Choosing moments to bound the energy of a six-site cluster with eight bonds in the attractive Hubbard model

The six sites have one orbital each, and the eight bonds are 1–2–3–4–5, 1–3, 1–4, 1–6 and 2–4. The Hamiltonian is H = −t Σ hᵢⱼ + U Σ nᵢ↑nᵢ↓, where hᵢⱼ = Σσ (c†ᵢσ cⱼσ + h.c.) hops along a bond. Here t = −1 and U = −4, so energies are in units of |t|.

E₀ is the lowest energy of this finite lattice model with six electrons. Which of 10 families of constraints raise a lower bound on it most cheaply?

Bounds are rounded outwards (lower ones down, upper ones up), and in the table of candidates, shares between 1.5% and 2% are rounded down. Unless stated otherwise, gaps and percentages come from the printed numbers.

The one-electron levels are −1.618, −1.391, −1, 0.227, 0.618 and 3.164, so six free electrons close a shell below a gap of 1.227, at a total of −8.02. With the interaction, the best determinant found gives E₀ ≤ −15.74532, and a Lanczos vector of spin 0 over 400 determinants gives E₀ ≤ −16.30684. Their difference, 0.56152, serves as the correlation energy.

A ground state makes the matrix ⟨A†B⟩ positive semidefinite for A, B in any list of operators, and has ⟨A†(Σnᵢ − 6)⟩ = 0, so the least ⟨H⟩ under these conditions is a lower bound. The first list has 1, cᵢσ, nᵢ, nᵢ↑nᵢ↓, cᵢ↑cᵢ↓, the spins Sᵢ and their adjoints. Averaging over spin rotations and the four permutations of the sites that preserve H leaves 52 unknown moments, and the bound is −20.01884, which up to rounding is the free value plus U for three pairs. No state has the optimal moments found. They make site 1 empty, single and double with probabilities p₀ = 0.413, p₁ = 0.000 and p₂ = 0.587, for which Cauchy–Schwarz limits √(⟨h₁₂⟩² + ⟨h₁₃⟩² + ⟨h₁₄⟩² + ⟨h₁₆⟩²) to √(8p₁)(√p₀ + √p₂) = 0.00, yet they have √(0.755² + 0.755² + 0.545² + 1.543²) = 1.95.

At site 2 the equations of motion are
  [c₂↑, H] = c₁↑ + c₃↑ + c₄↑ − 4n₂↓c₂↑,
  [n₂↓c₂↑, H] = −4n₂↓c₂↑ + (n₂↓c₁↑ − S⁻₂c₁↓ + c†₁↓c₂↑c₂↓) + (n₂↓c₃↑ − S⁻₂c₃↓ + c†₃↓c₂↑c₂↓) + (n₂↓c₄↑ − S⁻₂c₄↓ + c†₄↓c₂↑c₂↓).
They suggest some of these 10 candidates, each taken together with adjoints, spin-rotated images and i ↔ j:
- Hubbard operators: nᵢ↓cᵢ↑ on the 6 sites
- spin-flip hops: c†ᵢ↑cⱼ↓ on the 8 bonds
- singlet pairs: cᵢ↑cⱼ↓ − cᵢ↓cⱼ↑ on the 8 bonds
- charge-dressed electrons: nᵢcⱼ↑ on the 8 bonds
- pair-dressed holes: c†ⱼ↓cᵢ↑cᵢ↓ on the 8 bonds
- electron triples: cᵢ↑cᵢ↓cⱼ↑ on the 8 bonds
- spin twists: Sᵢ×Sⱼ on the 8 bonds
- distant charge dressings: nᵢcₖ↑ on the 6 pairs i, k two bonds apart
- three-site density matrices: ρ ⪰ 0 on the 10 connected triples
- four-site density matrices: ρ ⪰ 0 on the 8 connected sets of four

Each round tries every candidate left. The table gives the share of the remaining gap that it closes, and in brackets the moments that it adds. Of those that close at least 2% and a third of the round's largest share, the best per added moment is kept. A row ends when its family is kept. We stop after five rounds. Figures for sets whose bounds aren't printed use unrounded values.

candidate | round 1 | round 2 | round 3 | round 4 | round 5
Hubbard operators | 91% (18)
spin-flip hops | 66% (37) | 0% (31) | 1% (27) | 0% (21) | 1.8% (11)
singlet pairs | 0.3% (28) | 0% (22) | 0% (22) | 0% (14) | 0% (8)
charge-dressed electrons | 0% (57) | 74% (60)
pair-dressed holes | 0% (52) | 40% (65) | 77% (81)
electron triples | 0% (57) | 0% (49) | 0.1% (37) | 12% (9) | 10% (9)
spin twists | 0% (9) | 0% (9) | 0% (9) | 0% (9) | 0% (3)
distant charge dressings | 0% (39) | 2% (47) | 47% (51) | 24% (72) | 13% (68)
three-site density matrices | 85% (236) | 80% (220) | 61% (182) | 45% (144)
four-site density matrices | 99.5% (1878) | 99% (1860) | 98% (1800) | 98% (1719) | 96% (1575)

round | added | moments | largest block | seconds for the kept set | E₀ ≥ | gap/correlation energy
1 | Hubbard operators | 70 | 6 | 0.04 | −16.64337 | 60%
2 | charge-dressed electrons | 130 | 12 | 0.08 | −16.39537 | 16%
3 | pair-dressed holes | 211 | 18 | 0.08 | −16.32700 | 3.6%
4 | three-site density matrices | 355 | 18 | 0.3 | −16.31796 | 2.0%
5 | four-site density matrices | 1930 | 20 | 9.9 | −16.30726 | 0.075%

The charge-dressed electrons work together with the Hubbard operators: they raise the bound by under 0.001 in round 1, but by 0.24800 in round 2. Once the Hubbard operators are in, the gain from four-site density matrices falls from 3.695 to 0.333.

Here are some uncertified moments of the optima found, beside the symmetry-averaged trial state's. Spin correlations are left out where the energy needn't fix them yet.

moment | round 1 | round 2 | round 5 | trial state
⟨n₁⟩ | 1.267 | 1.359 | 1.398 | 1.398
⟨n₂⟩ | 1.305 | 1.341 | 1.393 | 1.394
⟨n₅⟩ | 0.427 | 0.300 | 0.209 | 0.208
⟨n₁↑n₁↓⟩ | 0.513 | 0.545 | 0.560 | 0.560
⟨n₂↑n₂↓⟩ | 0.552 | 0.554 | 0.568 | 0.568
⟨n₅↑n₅↓⟩ | 0.162 | 0.096 | 0.053 | 0.053
⟨h₁₂⟩ | −0.781 | −0.798 | −0.828 | −0.828
⟨h₁₄⟩ | −0.672 | −0.682 | −0.690 | −0.691
⟨h₁₆⟩ | −1.028 | −0.978 | −0.904 | −0.903
⟨h₂₃⟩ | −0.974 | −1.006 | −1.043 | −1.044
⟨S₁·S₂⟩ | – | – | −0.053 | −0.053
⟨S₁·S₄⟩ | – | – | −0.040 | −0.040
⟨S₁·S₆⟩ | – | – | −0.058 | −0.058
⟨S₂·S₃⟩ | – | – | −0.073 | −0.073

The mean occupations per one-electron orbital, each rounded on its own, are:

level | round 1 | round 2 | round 5 | trial state
−1.618 | 1.824 | 1.837 | 1.813 | 1.812
−1.391 | 1.779 | 1.802 | 1.801 | 1.801
−1.000 | 1.792 | 1.844 | 1.915 | 1.916
0.227 | 0.340 | 0.237 | 0.198 | 0.197
0.618 | 0.205 | 0.178 | 0.162 | 0.162
3.164 | 0.060 | 0.102 | 0.112 | 0.112

With the multipliers checked in interval arithmetic, the families kept give −16.30726 ≤ E₀ ≤ −16.30684. For other values of U, here is the bracket with the first list and Hubbard operators, and the share of it that one more family closes. Families that would need 1800 moments or more in the original model are left out.

U | −8 | −2 | 1 | 2 | 4 | 8 | 16
E₀ ≤ | −26.515 | −11.833 | −6.471 | −5.224 | −3.559 | −2.045 | −1.071
E₀ ≥ | −27.095 | −11.961 | −6.525 | −5.510 | −4.317 | −3.019 | −1.819
spin-flip hops | 0% | 0% | 0% | 0% | 0% | 0% | 0%
singlet pairs | 0% | 0% | 0% | 17% | 22% | 24% | 25%
charge-dressed electrons | 71% | 76% | 67% | 54% | 31% | 25% | 20%
pair-dressed holes | 31% | 46% | 34% | 30% | 13% | 10% | 8%
electron triples | 0% | 0% | 0% | 0% | 0% | 3% | 9%
spin twists | 0% | 0% | 0% | 0% | 0% | 0% | 0%
distant charge dressings | 1% | 6% | 5% | 3% | 1% | 0.3% | 0.1%
three-site density matrices | 80% | 78% | 58% | 69% | 65% | 64% | 68%